Five quantum particles joined as the complete multipartite graph K(2, 3): bounds from springs

Five distinguishable particles of mass 1, except that number 5 has mass 10, move in the three-dimensional continuum at zero total momentum. They are bonded along 13, 14, 15, 23, 24, 25, and H = Σpᵢ²/2mᵢ + Σ_bonds v(r), with ħ = 1. Bound the ground-state energy E for v = −1/r and v = r⁴.

Bounds are rounded outwards (lower ones down, upper ones up), and the constants in their formulas in the safe direction. Percentages come from the printed numbers.

If the kinetic energy is at least Σap², with each p conjugate to its bond, then E is at least the sum of the lowest levels e(a) of ap² + v. The naive split divides each particle's 1/2m equally among its bonds. Any springs kr²/2 on the bonds give a split that wastes nothing: if their ground state has ⟨r²⟩ = (3/2)D on a bond, then a = kD²/2 and p = Σₗ⟨rₗ·r⟩pₗ/⟨r²⟩ (optimized Hall–Post). In the tables D, a and e are rounded down in turn, and sums count each bond of a row. For k = 1 the normal modes' z = ω² solve (z − 2)(z − 3)(5z² − 26z + 14) = 0, and are 0.610, 2, 3, 4.59, so Σω = ΣD ≈ 6.070.
bonds | naive a | D | a
13, 14, 23, 24 | 1/6 + 1/4 = 5/12 | 1.12738 | 0.63549
15, 25 | 1/6 + 1/40 = 23/120 | 0.78009 | 0.30427

For v = −1/r, scaling gives e(a) = −0.25/a. The best springs obey k ∝ 1/D^(3/2), solved by iteration (0.04 s) and rounded.
bond | naive e | e at k = 1 | tuned k | D | a | e
13 (×4) | −0.6000 | −0.3934 | 0.36 | 1.7577 | 0.5561 | −0.4496
15 (×2) | −1.3044 | −0.8217 | 1 | 0.8923 | 0.3980 | −0.6282
Summing over bonds gives E ≥ −5.0088 (naive), −3.2170 (k = 1) and −3.0548 (tuned k). Parabolas α + 0.176 kr²/2 that touch v lie above it, so envelope theory gives Σα + (3/2)Σω ≤ −4.0731 + 6.4740 × √0.176, and E ≤ −1.3571. A Gaussian with variances sD has ⟨H⟩ ≤ 1.6185/s − 4.0964/√s, so E ≤ −2.5919 at s = 0.624. Write it as exp(−ρ²/4s). Any function of this hyperradius ρ sees at most −0.53950∇² − 13.281/ρ in 12 dimensions, the operator that reproduces those terms, so E ≤ −2.7019. A sum of 50 Gaussians reaches −2.8744 (6.0 s).
Thus −3.0548 ≤ E ≤ −2.8744. Relative to the best upper bound, the three splits fall short by 74%, 12% and 6.3%, and the envelope misses by 53%. Tuning the springs closes 47% of the gap left at k = 1.

For v = r⁴, scaling gives e(a) ≥ 3.79967 a^(2/3). The best springs obey k ∝ D, solved by iteration (0.03 s) and rounded.
bond | naive e | e at k = 1 | tuned k | D | a | e
13 (×4) | 2.119 | 2.8085 | 1 | 1.14289 | 0.65309 | 2.8601
15 (×2) | 1.263 | 1.7189 | 0.75 | 0.86232 | 0.27884 | 1.6217
Summing over bonds gives E ≥ 11.002 (naive), 14.6718 (k = 1) and 14.6838 (tuned k). Parabolas α + 3.61 kr²/2 that touch v lie below it, so envelope theory gives Σα + (3/2)Σω ≥ −4.175 + 8.797 × √3.61, and E ≥ 12.539. A Gaussian with variances sD has ⟨H⟩ ≤ 2.1994/s + 100.69 s², so E ≤ 14.870 at s = 0.222. Functions of its hyperradius see at most −0.73314∇² + 0.59935 ρ⁴ in 12 dimensions, so E ≤ 14.801. A sum of 50 Gaussians reaches 14.735 (1.6 s).
Thus 14.6838 ≤ E ≤ 14.735. Relative to the best upper bound, the three splits fall short by 25%, 0.43% and 0.35%, and the envelope misses by 15%. Tuning the springs closes 19% of the gap left at k = 1.